# Decoupling the two spins with squares of Cholesky vectors: one N–F σ bond and one N–N π bond of cis-difluorodiazene

cis-difluorodiazene (F₂N₂, SMILES F/N=N\F, with its heavy atoms numbered from the left). Bond lengths in Å: N2–N3 1.16; N3–F4 1.40. We keep 4 electrons in 4 localized RHF/6-31G orbitals, and freeze the other 28. Filled in the mean field: 1 = σ(N3–F4), 2 = π(N2–N3). Empty: 3 = π*(N2–N3), 4 = σ*(N3–F4). The exchange integrals (pq|pq) listed below are rounded up, to keep the repulsion positive.

H = Σ h_pq E_pq + ½ Σ (pq|rs) (E_pq E_rs − δ_qr E_ps), where E_pq = a†_p↑ a_q↑ + a†_p↓ a_q↓. It is defined by these rounded integrals, in units of 5 millihartree, with h_pq = h_qp and (pq|rs) = (qp|rs) = (rs|pq). Any others are zero.
h11 = −530, h22 = −402, h33 = −330, h44 = −358, h14 = −22, h23 = 42
(11|11) = 158, (11|22) = 80, (11|33) = 84, (11|44) = 141, (22|22) = 111, (22|33) = 112, (22|44) = 90, (33|33) = 117, (33|44) = 95, (44|44) = 140
(12|12) = 3, (13|13) = 3, (14|14) = 44, (23|23) = 37, (24|24) = 4, (34|34) = 5
(11|14) = −17, (11|23) = −22, (22|14) = 20, (33|14) = 21, (44|23) = −25
(12|13) = −2, (12|24) = 2, (12|34) = −3, (13|24) = −2, (13|34) = 3, (14|23) = −9, (24|34) = −3

Proved bounds are rounded outwards, and the gaps between them come from the printed numbers. Means, estimates and other approximate numbers below are rounded one at a time, so a list of them can miss its exact total in the last digit, and one that shows as zero may just be small. The bounds and gains that are used to compare choices come from unrounded coefficients, so a proof with rounded ones can differ from them. Choices that are combined are tuned again together, so their gains do not simply add.

The aim is to bound the lowest energy E of 4 electrons from below. Every level has a state with two electrons of each spin. One spin then has 6 states, against 36 for both together. So the plan is to pay for the repulsion between opposite spins with squares, and to solve what is left for each spin exactly.

## A trial state

H is small enough to diagonalize numerically, so we use the ground state and its energy to choose a short trial state, allowing up to seven configurations and 26 determinants in all. For an upper bound, mix these configurations, where |2200⟩ means a†_1↑ a†_1↓ a†_2↑ a†_2↓ acting on the vacuum, and so on:
φ1 = |2200⟩
φ2 = |2020⟩
φ3 = |0202⟩
φ4 = |↑↑↓↓⟩ − 2|↑↓↑↓⟩ + |↑↓↓↑⟩ + |↓↑↑↓⟩ − 2|↓↑↓↑⟩ + |↓↓↑↑⟩
φ5 = |0022⟩
The determinant |2200⟩ has the energy −2·530 − 2·402 + 158 + 111 + 4·80 − 2·3 = −1281. By the Slater–Condon rules, the lower triangle of ⟨φi|H + 1281|φj⟩ is
φ1: 0
φ2: 37, 166
φ3: 44, 0, 364
φ4: −54, −36, −36, 3606
φ5: 0, 44, 37, −54, 532
Take ψ = 100 φ1 − 21 φ2 − 12 φ3 + φ4 + 3 φ5. Then ⟨ψ|H + 1281|ψ⟩ = −143940 and ⟨ψ|ψ⟩ = 10606, so E ≤ −1281 − 143940/10606 ≤ −1294.57.

## The repulsion between the spins

For one spin, let δn1 be the occupation of orbital 1 less its value in φ1, let T12 = a†_1 a_2 + a†_2 a_1, and so on, and let X_pq be δn_p for p = q and T_pq for p < q. Then
H = −429 + H↑ + H↓ + C, with C = Σ (pq|rs) X_pq↑ X_rs↓.
Here H↑ has all the terms that act only on up electrons, along with the mean field of the down electrons in φ1, and likewise H↓. Eliminate δn4, since the δn add up to zero, and factorize C by Cholesky's method, each time taking the largest remaining diagonal element among the T that excite φ1. With the vectors rounded, and their weights lowered to keep the rest positive,
C = 43.7 L1↑ L1↓ + 35 L2↑ L2↓ + 3.9 L3↑ L3↓ + 2 L4↑ L4↓ + C′
L1 = T14 − 0.39 δn1 + 0.45 δn2 + 0.48 δn3 − 0.2 T23
L2 = T23 − 0.01 δn1 + 0.82 δn2 + 0.83 δn3 − 0.01 T14
L3 = T24 + 0.5 T12 − 0.5 T13 − 0.75 T34
L4 = T13 − 0.51 T12 − 0.02 T24 + 0.76 T34
Exact elimination shows that the matrix of C′ is positive too, so C′ is a sum of more such terms.

## The plain squares

The square (L↑ + L↓)² shows that L↑ L↓ ≥ −½ L↑² − ½ L↓². Using this for every term cancels the repulsion within each spin too, and leaves each spin the one-electron operator
F = −470 − 158 δn1 − 97.5 δn2 − 19 δn3 + 7.5 δn4 − 10 T14 + 0.5 T23
Its lowest eigenvalue, rounded down and checked in exact arithmetic, gives Onsager's bound, E ≥ −429 − 2·470.61 = −1370.22, which is about 75.65 below the upper bound. In φ1, each T_ia from a filled to an empty orbital has ⟨T_ia²⟩ = 1, so these squares have the mean Σ (ia|ia) = 3 + 44 + 37 + 4 = 88.

## Squares that nearly vanish

Let A be the anti-Hermitian partner of L, with a†_i a_a − a†_a a_i in place of each such T_ia, and no other terms. Then L + A annihilates φ1. For any w > 0 and any y,
w |L↑ + y A↑ + L↓/4w|² = ½ L↑ L↓ + w |L↑ + y A↑|² + L↓²/16w,
where |B|² = B†B, and the same square with the spins exchanged pays for the other half. The plain square has w = ¼ and y = 0. With y near 1, a larger w lowers φ1 less, but lowers the state that L excites more. Suppose that L has the weight K, and that the state excited by its first T lies Δ above φ1 in F. If nothing else mattered, the best values would be w = √(Δ² + K²)/4K and y = Δ/√(Δ² + K²), and would raise the bound by K + Δ − √(Δ² + K²).

That estimate takes each vector alone, and ignores all other states and terms. The last column is what each really adds to those above it, with every w and y tuned (computed, not proved).

| vector | K | Δ | estimated w | estimated gain | computed gain |
| --- | --- | --- | --- | --- | --- |
| L1 | 43.7 | 165.5 | 1.0 | 38.03 | 37.83 |
| L2 | 35 | 78.5 | 0.6 | 27.55 | 24.32 |
| L3 | 3.9 | 105 | 6.7 | 3.83 | 5.17 |
| L4 | 2 | 139 | 17.4 | 1.99 | 1.61 |

Treat L1, L2, L3 and L4, and keep the plain squares for the rest. Each spin is then left with the matrix F − Σ K (w |L + y A|² + L²/16w − ½ L²). Rounding can spoil the best w and y, so for a proof we tune them three times, with different safety margins, and keep the best rounded set.
Tuning gives (w, y) = (0.69, 0.93) for L1, (w, y) = (0.51, 0.87) for L2, (w, y) = (1.8, 1.17) for L3 and (w, y) = (1.16, 1) for L4. With one spin's occupations written in a row, the diagonal elements of its matrix are then about
1100: −435.7, 1010: −432.2, 0110: −363.6, 1001: −406.0, 0101: −392.6, 0011: −423.0
Its lowest eigenvector has a weight of about 0.98 on the mean field, and its lowest eigenvalue is at least −436.19. So E ≥ −429 − 2·436.19 = −1301.38.

The lower bound is at most 6.81 below the upper bound. Evaluating each nonnegative part in ψ shows where that slack lies.

| part | slack |
| --- | --- |
| the squares for L1 | 1.35 |
| the squares for L2 | 0.43 |
| the squares for L3 | 1.21 |
| the squares for L4 | 0.39 |
| the plain squares for the rest of C | 1.27 |
| each spin's matrix, above its lowest eigenvalue | 2.15 |
| rounding of the total and of the rows above | 0.01 |

We also tried measuring each X in the squares from a new centre, found by a numerical search. A proof with the new centres raises the bound by only about 0.92, so keep the simpler one.

## Result

So −1301.38 ≤ E ≤ −1294.57 is proved for this Hamiltonian. The window is 6.81 wide (about 34 millihartree), against the 13.57 by which the upper bound lies below the mean-field determinant. Diagonalizing in floating point gives E ≈ −1294.71, which isn't part of the proof.

# The same method for one C–H σ bond and one C–N π bond of 2-azabutadiene

2-azabutadiene (C₃H₅N, SMILES C=CN=C, with its heavy atoms numbered from the left). Bond lengths in Å: N–C4 1.25; C4–H9 1.09. We keep 4 electrons in 4 localized RHF/6-31G orbitals, and freeze the other 26. Filled in the mean field: 1 = σ(C4–H9), 2 = π(N–C4). Empty: 3 = π*(N–C4), 4 = σ*(C4–H9). The exchange integrals (pq|pq) listed below are rounded up, to keep the repulsion positive.

H = Σ h_pq E_pq + ½ Σ (pq|rs) (E_pq E_rs − δ_qr E_ps), where E_pq = a†_p↑ a_q↑ + a†_p↓ a_q↓. It is defined by these rounded integrals, in units of 5 millihartree, with h_pq = h_qp and (pq|rs) = (qp|rs) = (rs|pq). Any others are zero.
h11 = −424, h22 = −334, h33 = −281, h44 = −243, h12 = −1, h14 = −29, h23 = 28, h34 = −2
(11|11) = 139, (11|22) = 73, (11|33) = 82, (11|44) = 128, (22|22) = 98, (22|33) = 100, (22|44) = 73, (33|33) = 107, (33|44) = 82, (44|44) = 128
(12|12) = 4, (13|13) = 6, (14|14) = 32, (23|23) = 32, (24|24) = 3, (34|34) = 4
(11|14) = 2, (11|23) = −21, (22|14) = 15, (22|23) = 9, (33|14) = 18, (33|23) = 4, (44|14) = −2, (44|23) = −19
(12|13) = −4, (12|24) = 2, (12|34) = −3, (13|24) = −3, (13|34) = 4, (14|23) = −7, (24|34) = −3

The aim is to bound the lowest energy E of 4 electrons from below. Every level has a state with two electrons of each spin. One spin then has 6 states, against 36 for both together.

## A trial state

H is small enough to diagonalize numerically, so we use the ground state and its energy to choose a short trial state, allowing up to seven configurations and 26 determinants in all. For an upper bound, mix these configurations, where |2200⟩ means a†_1↑ a†_1↓ a†_2↑ a†_2↓ acting on the vacuum, and so on:
φ1 = |2200⟩
φ2 = |2020⟩
φ3 = |0202⟩
φ4 = |↑↓↑↓⟩ − |↑↓↓↑⟩ − |↓↑↑↓⟩ + |↓↑↓↑⟩
φ5 = |0022⟩
The determinant |2200⟩ has the energy −2·424 − 2·334 + 139 + 98 + 4·73 − 2·4 = −995. By the Slater–Condon rules, the lower triangle of ⟨φi|H + 995|φj⟩ is
φ1: 0
φ2: 32, 147
φ3: 32, 0, 353
φ4: 20, 2, 2, 890
φ5: 0, 32, 32, 20, 502
Take ψ = 100 φ1 − 21 φ2 − 9 φ3 − 2 φ4 + 2 φ5. Then ⟨ψ|H + 995|ψ⟩ = −104772 and ⟨ψ|ψ⟩ = 10542, so E ≤ −995 − 104772/10542 ≤ −1004.93.

## The repulsion between the spins

For one spin, let δn1 be the occupation of orbital 1 less its value in φ1, let T12 = a†_1 a_2 + a†_2 a_1, and so on, and let X_pq be δn_p for p = q and T_pq for p < q. Then
H = −383 + H↑ + H↓ + C, with C = Σ (pq|rs) X_pq↑ X_rs↓.
Eliminate δn4, since the δn add up to zero, and factorize C by Cholesky's method, each time taking the largest remaining diagonal element among the T that excite φ1. With the vectors rounded, and their weights lowered to keep the rest positive,
C = 31.8 L1↑ L1↓ + 30.3 L2↑ L2↓ + 5.9 L3↑ L3↓ + 1.5 L4↑ L4↓ + C′
L1 = T14 + 0.13 δn1 + 0.53 δn2 + 0.63 δn3 − 0.22 T23
L2 = T23 − 0.04 δn1 + 1.04 δn2 + 0.9 δn3
L3 = T13 − 0.67 T12 − 0.5 T24 + 0.67 T34
L4 = T24 + 0.02 T12 − 0.03 T13 − 0.67 T34
Exact elimination shows that the matrix of C′ is positive too, so C′ is a sum of more such terms.

## The plain squares

The square (L↑ + L↓)² shows that L↑ L↓ ≥ −½ L↑² − ½ L↓². Using this for every term cancels the repulsion within each spin too, and leaves each spin the one-electron operator
F = −342.5 − 90.5 δn1 − 60.5 δn2 + 8.5 δn3 + 75.5 δn4 − T12 + 2 T14 + T23 − 2 T34
Its lowest eigenvalue, rounded down and checked in exact arithmetic, gives Onsager's bound, E ≥ −383 − 2·342.54 = −1068.08, which is about 63.15 below the upper bound. In φ1, each T_ia from a filled to an empty orbital has ⟨T_ia²⟩ = 1, so these squares have the mean Σ (ia|ia) = 6 + 32 + 32 + 3 = 73.

## Squares that nearly vanish

The last column is what each really adds to those above it, with every w and y tuned (computed, not proved).

| vector | K | Δ | estimated w | estimated gain | computed gain |
| --- | --- | --- | --- | --- | --- |
| L1 | 31.8 | 166 | 1.3 | 28.78 | 29.31 |
| L2 | 30.3 | 69 | 0.6 | 23.94 | 20.78 |
| L3 | 5.9 | 99 | 4.2 | 5.72 | 7.05 |
| L4 | 1.5 | 136 | 22.7 | 1.49 | 1.06 |

Treat L1, L2, L3 and L4, and keep the plain squares for the rest.
Tuning gives (w, y) = (0.89, 0.95) for L1, (w, y) = (0.49, 0.84) for L2, (w, y) = (1.5, 1.06) for L3 and (w, y) = (1.36, 0.89) for L4. With one spin's occupations written in a row, the diagonal elements of its matrix are then about
1100: −313.3, 1010: −309.8, 0110: −290.0, 1001: −233.2, 0101: −265.3, 0011: −295.2
Its lowest eigenvector has a weight of about 0.99 on the mean field, and its lowest eigenvalue is at least −313.45. So E ≥ −383 − 2·313.45 = −1009.9.

The lower bound is at most 4.97 below the upper bound.

| part | slack |
| --- | --- |
| the squares for L1 | 0.86 |
| the squares for L2 | 0.62 |
| the squares for L3 | 1.10 |
| the squares for L4 | 0.28 |
| the plain squares for the rest of C | 0.99 |
| each spin's matrix, above its lowest eigenvalue | 1.11 |
| rounding of the total and of the rows above | 0.01 |

We also tried measuring each X in the squares from a new centre, found by a numerical search. A proof with the new centres doesn't raise the bound, so keep the simpler one.

## Result

So −1009.90 ≤ E ≤ −1004.93 is proved for this Hamiltonian. The window is 4.97 wide (about 25 millihartree), against the 9.93 by which the upper bound lies below the mean-field determinant. Diagonalizing in floating point gives E ≈ −1005.06, which isn't part of the proof.

# The same method for two C–H σ bonds of silirane

Silirane (C₂H₆Si, SMILES C1C[SiH2]1, with its heavy atoms numbered from the left). Bond lengths in Å: C2–H6, C2–H7 1.08. We keep 4 electrons in 4 delocalized RHF/6-31G orbitals, named by their main parts, and freeze the other 28. Filled in the mean field: 1 = σ(C2–H6) + σ(C2–H7), 2 = σ(C2–H6) − σ(C2–H7). Empty: 3 = σ*(C2–H6) + σ*(C2–H7), 4 = σ*(C2–H6) − σ*(C2–H7). The exchange integrals (pq|pq) listed below are rounded up, to keep the repulsion positive.

H = Σ h_pq E_pq + ½ Σ (pq|rs) (E_pq E_rs − δ_qr E_ps), where E_pq = a†_p↑ a_q↑ + a†_p↓ a_q↓. It is defined by these rounded integrals, in millihartree, with h_pq = h_qp and (pq|rs) = (qp|rs) = (rs|pq). Any others are zero.
h11 = −2283, h22 = −1998, h33 = −1296, h44 = −1227, h13 = −230, h24 = −122
(11|11) = 599, (11|22) = 527, (11|33) = 562, (11|44) = 519, (22|22) = 524, (22|33) = 505, (22|44) = 523, (33|33) = 560, (33|44) = 514, (44|44) = 553
(12|12) = 140, (13|13) = 117, (14|14) = 54, (23|23) = 69, (24|24) = 118, (34|34) = 111
(11|13) = 89, (11|24) = 22, (22|13) = 40, (22|24) = 40, (33|13) = 70, (33|24) = 8, (44|13) = 44, (44|24) = 55
(12|14) = −37, (12|23) = −59, (12|34) = 112, (13|24) = 81, (14|23) = 55, (14|34) = −48, (23|34) = −67

The aim is to bound the lowest energy E of 4 electrons from below. Every level has a state with two electrons of each spin. One spin then has 6 states, against 36 for both together.

## A trial state

H is small enough to diagonalize numerically, so we use the ground state and its energy to choose a short trial state, allowing up to seven configurations and 26 determinants in all. For an upper bound, mix these configurations, where |2200⟩ means a†_1↑ a†_1↓ a†_2↑ a†_2↓ acting on the vacuum, and so on:
φ1 = |2200⟩
φ2 = |↑↓↑↓⟩ − |↑↓↓↑⟩ − |↓↑↑↓⟩ + |↓↑↓↑⟩
φ3 = |2002⟩
φ4 = |0220⟩
φ5 = |2020⟩
φ6 = |0202⟩
The determinant |2200⟩ has the energy −2·2283 − 2·1998 + 599 + 524 + 4·527 − 2·140 = −5611. By the Slater–Condon rules, the lower triangle of ⟨φi|H + 5611|φj⟩ is
φ1: 0
φ2: −272, 8116
φ3: 118, 286, 1711
φ4: 117, 286, 0, 1989
φ5: 69, 338, 111, 140, 1626
φ6: 54, 338, 140, 111, 0, 2094
Take ψ = 100 φ1 + 4 φ2 − 7 φ3 − 6 φ4 − 4 φ5 − 2 φ6. Then ⟨ψ|H + 5611|ψ⟩ = −306757 and ⟨ψ|ψ⟩ = 10169, so E ≤ −5611 − 306757/10169 ≤ −5641.1.

## The repulsion between the spins

For one spin, let δn1 be the occupation of orbital 1 less its value in φ1, let T12 = a†_1 a_2 + a†_2 a_1, and so on, and let X_pq be δn_p for p = q and T_pq for p < q. Then
H = −2177 + H↑ + H↓ + C, with C = Σ (pq|rs) X_pq↑ X_rs↓.
Eliminate δn4, since the δn add up to zero, and factorize C by Cholesky's method, each time taking the largest remaining diagonal element among the T that excite φ1. With the vectors rounded, and their weights lowered to keep the rest positive,
C = 117 L1↑ L1↓ + 68 L2↑ L2↓ + 60 L3↑ L3↓ + 10 L4↑ L4↓ + C′
L1 = T24 − 0.28 δn1 − 0.13 δn2 − 0.4 δn3 + 0.69 T13
L2 = T23 − 0.86 T12 + 0.8 T14 − 0.97 T34
L3 = T13 + 1.1 δn1 + 0.11 δn2 + 0.95 δn3
L4 = T14 + 0.93 T12 + 0.06 T23 + 0.45 T34
Exact elimination shows that the matrix of C′ is positive too, so C′ is a sum of more such terms.

## The plain squares

The square (L↑ + L↓)² shows that L↑ L↓ ≥ −½ L↑² − ½ L↓². Using this for every term cancels the repulsion within each spin too, and leaves each spin the one-electron operator
F = −1896 − 486 δn1 − 321.5 δn2 + 409.5 δn3 + 439 δn4 + 2 T13 + 6.5 T24
Its lowest eigenvalue, rounded down and checked in exact arithmetic, gives Onsager's bound, E ≥ −2177 − 2·1896.1 = −5969.2, which is about 328.1 below the upper bound. In φ1, each T_ia from a filled to an empty orbital has ⟨T_ia²⟩ = 1, so these squares have the mean Σ (ia|ia) = 117 + 54 + 69 + 118 = 358.

## Squares that nearly vanish

The last column is what each really adds to those above it, with every w and y tuned (computed, not proved).

| vector | K | Δ | estimated w | estimated gain | computed gain |
| --- | --- | --- | --- | --- | --- |
| L1 | 117 | 760.5 | 1.6 | 108.1 | 146.2 |
| L2 | 68 | 731 | 2.7 | 64.8 | 108.6 |
| L3 | 60 | 895.5 | 3.7 | 58.0 | 52.4 |
| L4 | 10 | 925 | 23.1 | 9.9 | 8.2 |

Treat L1, L2, L3 and L4, and keep the plain squares for the rest.
Tuning gives (w, y) = (1.05, 0.95) for L1, (w, y) = (1.37, 1.01) for L2, (w, y) = (1.21, 0.97) for L3 and (w, y) = (1.24, 0.96) for L4. With one spin's occupations written in a row, the diagonal elements of its matrix are then about
1100: −1738, 1010: −1637, 0110: −1517, 1001: −1615, 0101: −1378, 0011: −1721
Its lowest eigenvector has a weight of about 0.98 on the mean field, and its lowest eigenvalue is at least −1738.6. So E ≥ −2177 − 2·1738.6 = −5654.2.

The lower bound is at most 13.1 below the upper bound.

| part | slack |
| --- | --- |
| the squares for L1 | 1.2 |
| the squares for L2 | 1.2 |
| the squares for L3 | 2.8 |
| the squares for L4 | 0.9 |
| the plain squares for the rest of C | 5.0 |
| each spin's matrix, above its lowest eigenvalue | 2.1 |
| rounding of the total and of the rows above | −0.1 |

We also tried measuring each X in the squares from a new centre, found by a numerical search. A proof with the new centres doesn't raise the bound, so keep the simpler one.

## Result

So −5654.2 ≤ E ≤ −5641.1 is proved for this Hamiltonian. The window is 13.1 millihartree wide, against the 30.1 by which the upper bound lies below the mean-field determinant. Diagonalizing in floating point gives E ≈ −5641.8, which isn't part of the proof.

# The same method for one O–H σ bond and one S–O σ bond of hydrogen thioperoxide

Hydrogen thioperoxide (H₂OS, SMILES OS). Bond lengths in Å: O–S 1.66; O–H3 0.96. We keep 4 electrons in 4 localized RHF/6-31G* orbitals, and freeze the other 22. Filled in the mean field: 1 = σ(O–H3), 2 = σ(O–S). Empty: 3 = σ*(O–S), 4 = σ*(O–H3). The exchange integrals (pq|pq) listed below are rounded up, to keep the repulsion positive.

H = Σ h_pq E_pq + ½ Σ (pq|rs) (E_pq E_rs − δ_qr E_ps), where E_pq = a†_p↑ a_q↑ + a†_p↓ a_q↓. It is defined by these rounded integrals, in units of 5 millihartree, with h_pq = h_qp and (pq|rs) = (qp|rs) = (rs|pq). Any others are zero.
h11 = −581, h22 = −539, h33 = −312, h44 = −324, h12 = −56, h13 = −9, h14 = −68, h23 = −83, h24 = −5, h34 = −5
(11|11) = 171, (11|22) = 109, (11|33) = 86, (11|44) = 142, (22|22) = 150, (22|33) = 113, (22|44) = 94, (33|33) = 101, (33|44) = 76, (44|44) = 135
(12|12) = 7, (13|13) = 5, (14|14) = 36, (23|23) = 30, (24|24) = 4, (34|34) = 3
(11|12) = 6, (11|14) = 19, (11|23) = 31, (11|24) = 4, (11|34) = −2, (22|12) = 9, (22|13) = 6, (22|14) = 26, (22|23) = 24, (22|24) = −1, (22|34) = −2, (33|12) = 4, (33|13) = 3, (33|14) = 19, (33|23) = 10, (33|24) = −1, (33|34) = −3, (44|12) = 2, (44|13) = −1, (44|14) = 4, (44|23) = 26, (44|24) = 3, (44|34) = −2
(12|13) = 4, (12|14) = 3, (12|23) = 3, (12|24) = 4, (12|34) = 3, (13|24) = 3, (13|34) = 3, (14|23) = 14, (14|24) = −2, (14|34) = −2, (23|34) = −1, (24|34) = 3

The aim is to bound the lowest energy E of 4 electrons from below. Every level has a state with two electrons of each spin. One spin then has 6 states, against 36 for both together.

## A trial state

H is small enough to diagonalize numerically, so we use the ground state and its energy to choose a short trial state, allowing up to seven configurations and 26 determinants in all. For an upper bound, mix these configurations, where |↑↓02⟩ means a†_1↑ a†_2↓ a†_4↑ a†_4↓ acting on the vacuum, and so on:
φ1 = |2200⟩
φ2 = |0202⟩
φ3 = |2020⟩
φ4 = |↑↑↓↓⟩ − 2|↑↓↑↓⟩ + |↑↓↓↑⟩ + |↓↑↑↓⟩ − 2|↓↑↓↑⟩ + |↓↓↑↑⟩
φ5 = |↑↓02⟩ − |↓↑02⟩
φ6 = |0022⟩
φ7 = |↑↓20⟩ − |↓↑20⟩
The determinant |2200⟩ has the energy −2·581 − 2·539 + 171 + 150 + 4·109 − 2·7 = −1497. By the Slater–Condon rules, the lower triangle of ⟨φi|H + 1497|φj⟩ is
φ1: 0
φ2: 36, 424
φ3: 30, 0, 317
φ4: 84, 66, 66, 4680
φ5: 4, −82, 0, 66, 824
φ6: 0, 30, 36, 84, 0, 759
φ7: 0, 0, −84, 72, 6, −4, 666
Take ψ = 200 φ1 − 17 φ2 − 19 φ3 − 3 φ4 − 2 φ5 + 2 φ6 − 2 φ7. Then ⟨ψ|H + 1497|ψ⟩ = −290463 and ⟨ψ|ψ⟩ = 40778, so E ≤ −1497 − 290463/40778 ≤ −1504.12.

## The repulsion between the spins

For one spin, let δn1 be the occupation of orbital 1 less its value in φ1, let T12 = a†_1 a_2 + a†_2 a_1, and so on, and let X_pq be δn_p for p = q and T_pq for p < q. Then
H = −539 + H↑ + H↓ + C, with C = Σ (pq|rs) X_pq↑ X_rs↓.
Eliminate δn4, since the δn add up to zero, and factorize C by Cholesky's method, each time taking the largest remaining diagonal element among the T that excite φ1. With the vectors rounded, and their weights lowered to keep the rest positive,
C = 35.7 L1↑ L1↓ + 24.3 L2↑ L2↓ + 4.9 L3↑ L3↓ + 2 L4↑ L4↓ + C′
L1 = T14 + 0.42 δn1 + 0.61 δn2 + 0.42 δn3 + 0.08 T12 + 0.39 T23 − 0.06 T24 − 0.06 T34
L2 = T23 − 0.03 δn1 − 0.43 δn2 − 0.89 δn3 + 0.08 T12 + 0.03 T24 − 0.01 T34
L3 = T13 + 0.2 δn1 + 1.4 δn2 + 0.8 δn3 + 0.8 T12 + 0.6 T24 + 0.6 T34
L4 = T24 + 0.64 δn1 − 3.11 δn2 − 2.3 δn3 + 0.84 T12 + 0.03 T13 + 0.07 T14 + 0.05 T23 + 0.53 T34
Exact elimination shows that the matrix of C′ is positive too, so C′ is a sum of more such terms.

## The plain squares

The square (L↑ + L↓)² shows that L↑ L↓ ≥ −½ L↑² − ½ L↓². Using this for every term cancels the repulsion within each spin too, and leaves each spin the one-electron operator
F = −516.5 − 130.5 δn1 − 116.5 δn2 + 16.5 δn3 + 59 δn4 − 32.5 T12 + T13 + 7 T14 + 6.5 T23 − T24 − 10.5 T34
Its lowest eigenvalue, rounded down and checked in exact arithmetic, gives Onsager's bound, E ≥ −539 − 2·517.1 = −1573.2, which is about 69.08 below the upper bound. In φ1, each T_ia from a filled to an empty orbital has ⟨T_ia²⟩ = 1, so these squares have the mean Σ (ia|ia) = 5 + 36 + 30 + 4 = 75.

## Squares that nearly vanish

The last column is what each really adds to those above it, with every w and y tuned (computed, not proved).

| vector | K | Δ | estimated w | estimated gain | computed gain |
| --- | --- | --- | --- | --- | --- |
| L1 | 35.7 | 189.5 | 1.4 | 32.37 | 34.82 |
| L2 | 24.3 | 133 | 1.4 | 22.10 | 20.16 |
| L3 | 4.9 | 147 | 7.5 | 4.82 | 6.45 |
| L4 | 2 | 175.5 | 21.9 | 1.99 | 2.14 |

Treat L1, L2, L3 and L4, and keep the plain squares for the rest.
Tuning gives (w, y) = (0.87, 0.92) for L1, (w, y) = (0.78, 0.99) for L2, (w, y) = (1.43, 1.1) for L3 and (w, y) = (1.19, 1.08) for L4. With one spin's occupations written in a row, the diagonal elements of its matrix are then about
1100: −485.0, 1010: −459.9, 0110: −423.9, 1001: −396.6, 0101: −423.8, 0011: −432.6
Its lowest eigenvector has a weight of about 0.99 on the mean field, and its lowest eigenvalue is at least −485.32. So E ≥ −539 − 2·485.32 = −1509.64.

The lower bound is at most 5.52 below the upper bound.

| part | slack |
| --- | --- |
| the squares for L1 | 0.97 |
| the squares for L2 | 1.04 |
| the squares for L3 | 0.71 |
| the squares for L4 | 0.37 |
| the plain squares for the rest of C | 1.21 |
| each spin's matrix, above its lowest eigenvalue | 1.22 |

We also tried measuring each X in the squares from a new centre, found by a numerical search. A proof with the new centres raises the bound by only about 0.18, so keep the simpler one.

## Result

So −1509.64 ≤ E ≤ −1504.12 is proved for this Hamiltonian. The window is 5.52 wide (about 28 millihartree), against the 7.12 by which the upper bound lies below the mean-field determinant. Diagonalizing in floating point gives E ≈ −1504.29, which isn't part of the proof.

# The same method for H₅⁻ on a square lattice with spacing 1.00 Å

H₅⁻, on the sites (0,1), (1,0), (1,1), (1,2), (2,1) of a square lattice with spacing 1.00 Å. We keep all 6 electrons, in 5 localized RHF/cc-pVDZ orbitals. Filled in the mean field: 1 = s(H1) − s(H5), 2 = σ(H4–H3–H5), 3 = σ(H2–H3–H5). Empty: 4 = s(H1) − s(H2) − s(H4) + s(H5), 5 = s(H3). The exchange integrals (pq|pq) listed below are rounded up, to keep the repulsion positive.

H = Σ h_pq E_pq + ½ Σ (pq|rs) (E_pq E_rs − δ_qr E_ps), where E_pq = a†_p↑ a_q↑ + a†_p↓ a_q↓. It is defined by these rounded integrals, in millihartree, with h_pq = h_qp and (pq|rs) = (qp|rs) = (rs|pq). Any others are zero.
h11 = −1849, h22 = −2108, h33 = −2108, h44 = −1597, h55 = −1595, h12 = −122, h13 = −122, h15 = −80, h23 = −308, h25 = −201, h35 = −201
(11|11) = 430, (11|22) = 355, (11|33) = 355, (11|44) = 393, (11|55) = 412, (22|22) = 515, (22|33) = 350, (22|44) = 410, (22|55) = 470, (33|33) = 515, (33|44) = 410, (33|55) = 470, (44|44) = 440, (44|55) = 429, (55|55) = 639
(12|12) = 45, (13|13) = 45, (14|14) = 98, (15|15) = 48, (23|23) = 35, (24|24) = 81, (25|25) = 76, (34|34) = 81, (35|35) = 76, (45|45) = 47
(11|12) = 29, (11|13) = 29, (11|14) = 56, (11|15) = −16, (11|23) = 34, (11|24) = 23, (11|25) = 25, (11|34) = 23, (11|35) = 25, (11|45) = −41, (22|12) = 19, (22|13) = −10, (22|14) = −28, (22|15) = 29, (22|23) = 31, (22|24) = −70, (22|25) = 7, (22|34) = 48, (22|35) = 73, (22|45) = 20, (33|12) = −10, (33|13) = 19, (33|14) = −28, (33|15) = 29, (33|23) = 31, (33|24) = 48, (33|25) = 73, (33|34) = −70, (33|35) = 7, (33|45) = 20, (44|12) = 8, (44|13) = 8, (44|15) = 3, (44|23) = 20, (44|25) = 8, (44|35) = 8, (55|12) = 27, (55|13) = 27, (55|15) = 44, (55|23) = 68, (55|25) = 112, (55|35) = 112
(12|13) = 28, (12|14) = 48, (12|15) = −24, (12|23) = −12, (12|24) = −28, (12|25) = 10, (12|34) = −4, (12|35) = 23, (12|45) = 8, (13|14) = 48, (13|15) = −24, (13|23) = −12, (13|24) = −4, (13|25) = 23, (13|34) = −28, (13|35) = 10, (13|45) = 8, (14|15) = −54, (14|23) = −14, (14|24) = −8, (14|25) = 11, (14|34) = −8, (14|35) = 11, (14|45) = −13, (15|23) = 23, (15|24) = 11, (15|25) = 13, (15|34) = 11, (15|35) = 13, (23|24) = 22, (23|25) = 24, (23|34) = 22, (23|35) = 24, (23|45) = −23, (24|25) = 27, (24|34) = −20, (24|35) = −31, (24|45) = −32, (25|34) = −31, (25|35) = 33, (34|35) = 27, (34|45) = −32

The aim is to bound the lowest energy E of 6 electrons from below. Every level has a state with three electrons of each spin. One spin then has 10 states, against 100 for both together.

## A trial state

H is small enough to diagonalize numerically, so we use the ground state and its energy to choose a short trial state, allowing up to seven configurations and 26 determinants in all. For an upper bound, mix these configurations, where |022↑↓⟩ means a†_2↑ a†_2↓ a†_3↑ a†_3↓ a†_4↑ a†_5↓ acting on the vacuum, and so on:
φ1 = |22200⟩
φ2 = |02220⟩
φ3 = |22020⟩ + |20220⟩
φ4 = |22002⟩ + |20202⟩
φ5 = |022↑↓⟩ − |022↓↑⟩
φ6 = |2↑↓20⟩ − |2↓↑20⟩
φ7 = |2↑↓↑↓⟩ − |2↑↓↓↑⟩ − |2↓↑↑↓⟩ + |2↓↑↓↑⟩
The determinant |22200⟩ has the energy −2·1849 − 2·2108 − 2·2108 + 430 + 515 + 515 + 4·355 + 4·355 + 4·350 − 2·45 − 2·45 − 2·35 = −6680. By the Slater–Condon rules, the lower triangle of ⟨φi|H + 6680|φj⟩ is
φ1: 0
φ2: 98, 810
φ3: 162, 90, 2352
φ4: 152, 0, 94, 3610
φ5: −108, 52, 0, 0, 2196
φ6: 40, −56, −708, 0, 0, 2022
φ7: 124, 0, −60, −60, −112, −60, 5048
Take ψ = 100 φ1 − 11 φ2 − 8 φ3 − 4 φ4 + 5 φ5 − 5 φ6 − 2 φ7. Then ⟨ψ|H + 6680|ψ⟩ = −410564 and ⟨ψ|ψ⟩ = 10397, so E ≤ −6680 − 410564/10397 ≤ −6719.4.

## The repulsion between the spins

For one spin, let δn1 be the occupation of orbital 1 less its value in φ1, let T12 = a†_1 a_2 + a†_2 a_1, and so on, and let X_pq be δn_p for p = q and T_pq for p < q. Then
H = −3580 + H↑ + H↓ + C, with C = Σ (pq|rs) X_pq↑ X_rs↓.
Eliminate δn5, since the δn add up to zero, and factorize C by Cholesky's method, each time taking the largest remaining diagonal element among the T that excite φ1. With the vectors rounded, and their weights lowered to keep the rest positive,
C = 97 L1↑ L1↓ + 79 L2↑ L2↓ + 74 L3↑ L3↓ + 57 L4↑ L4↓ + 17 L5↑ L5↓ + 10 L6↑ L6↓ + C′
L1 = T14 + 0.57 δn1 − 0.29 δn2 − 0.29 δn3 + 0.49 T12 + 0.49 T13 − 0.55 T15 − 0.14 T23 − 0.08 T24 + 0.11 T25 − 0.08 T34 + 0.11 T35 − 0.13 T45
L2 = T24 + 0.34 δn1 − 0.9 δn2 + 0.57 δn3 − 0.3 T12 + 0.08 T15 + 0.26 T23 + 0.35 T25 − 0.26 T34 − 0.38 T35 − 0.41 T45
L3 = T34 + 0.46 δn1 + 0.36 δn2 − 0.81 δn3 − 0.08 T12 − 0.32 T13 + 0.11 T15 + 0.35 T23 − 0.31 T25 + 0.27 T35 − 0.55 T45
L4 = T25 − 1.58 δn1 − 1.18 δn2 − 1.21 δn3 − 1.79 δn4 + 0.19 T12 + 0.18 T13 + 0.01 T14 + 0.33 T15 + 0.45 T23 + 0.84 T35
L5 = T35 − 0.92 δn1 − 0.76 δn2 − 0.6 δn3 − 1.03 δn4 + 0.07 T12 + 0.14 T13 − 0.01 T14 + 0.18 T15 + 0.27 T23 − 0.01 T24 + 0.04 T25
L6 = T15 − 0.28 δn1 − 0.3 δn2 − 0.27 δn3 − 0.4 δn4 + 0.09 T12 + 0.09 T13 − 0.08 T14 + 0.17 T23 + 0.04 T24 + 0.02 T25 + 0.02 T34 + 0.02 T35 + 0.01 T45
Exact elimination shows that the matrix of C′ is positive too, so C′ is a sum of more such terms.

## The plain squares

The square (L↑ + L↓)² shows that L↑ L↓ ≥ −½ L↑² − ½ L↓². Using this for every term cancels the repulsion within each spin too, and leaves each spin the one-electron operator
F = −1780 + 98 δn1 − 44 δn2 − 44 δn3 + 455.5 δn4 + 666 δn5 − 66.5 T12 − 66.5 T13 − 13.5 T15 − 167.5 T23 + 2 T24 − 34.5 T25 + 2 T34 − 34.5 T35 − 2 T45
Its lowest eigenvalue, rounded down and checked in exact arithmetic, gives Onsager's bound, E ≥ −3580 − 2·1782.9 = −7145.8, which is about 426.4 below the upper bound. In φ1, each T_ia from a filled to an empty orbital has ⟨T_ia²⟩ = 1, so these squares have the mean Σ (ia|ia) = 98 + 48 + 81 + 76 + 81 + 76 = 460.

## Squares that nearly vanish

The last column is what each really adds to those above it, with every w and y tuned (computed, not proved).

| vector | K | Δ | estimated w | estimated gain | computed gain |
| --- | --- | --- | --- | --- | --- |
| L1 | 97 | 357.5 | 1.0 | 84.1 | 101.5 |
| L2 | 79 | 499.5 | 1.6 | 72.8 | 80.7 |
| L3 | 74 | 499.5 | 1.7 | 68.5 | 72.6 |
| L4 | 57 | 710 | 3.1 | 54.7 | 93.5 |
| L5 | 17 | 710 | 10.4 | 16.8 | 14.7 |
| L6 | 10 | 568 | 14.2 | 9.9 | 7.9 |

Treat L1, L2, L3, L4, L5 and L6, and keep the plain squares for the rest.
Tuning gives (w, y) = (0.55, 0.89) for L1, (w, y) = (0.54, 0.93) for L2, (w, y) = (0.55, 0.91) for L3, (w, y) = (1.32, 1.01) for L4, (w, y) = (1.31, 0.99) for L5 and (w, y) = (1.37, 0.97) for L6. With one spin's occupations written in a row, the lowest diagonal elements of its matrix are then about
11100: −1598, 01110: −1542, 11001: −1427, 10101: −1428, 01101: −1447, 10011: −1486, 01011: −1519, 00111: −1520
Its lowest eigenvector has a weight of about 0.99 on the mean field, and its lowest eigenvalue is at least −1598. So E ≥ −3580 − 2·1598 = −6776.

The lower bound is at most 56.6 below the upper bound.

| part | slack |
| --- | --- |
| the squares for L1 | 10.4 |
| the squares for L2 | 11.6 |
| the squares for L3 | 12.3 |
| the squares for L4 | 7.2 |
| the squares for L5 | 1.0 |
| the squares for L6 | 1.2 |
| the plain squares for the rest of C | 8.4 |
| each spin's matrix, above its lowest eigenvalue | 4.4 |
| rounding of the total and of the rows above | 0.1 |

We also tried measuring each X in the squares from a new centre, found by a numerical search. A proof with the new centres raises the bound by only about 1.8, so keep the simpler one.

## Result

So −6776.0 ≤ E ≤ −6719.4 is proved for this Hamiltonian. The window is 56.6 millihartree wide, against the 39.4 by which the upper bound lies below the mean-field determinant. Diagonalizing in floating point gives E ≈ −6729.9, which isn't part of the proof.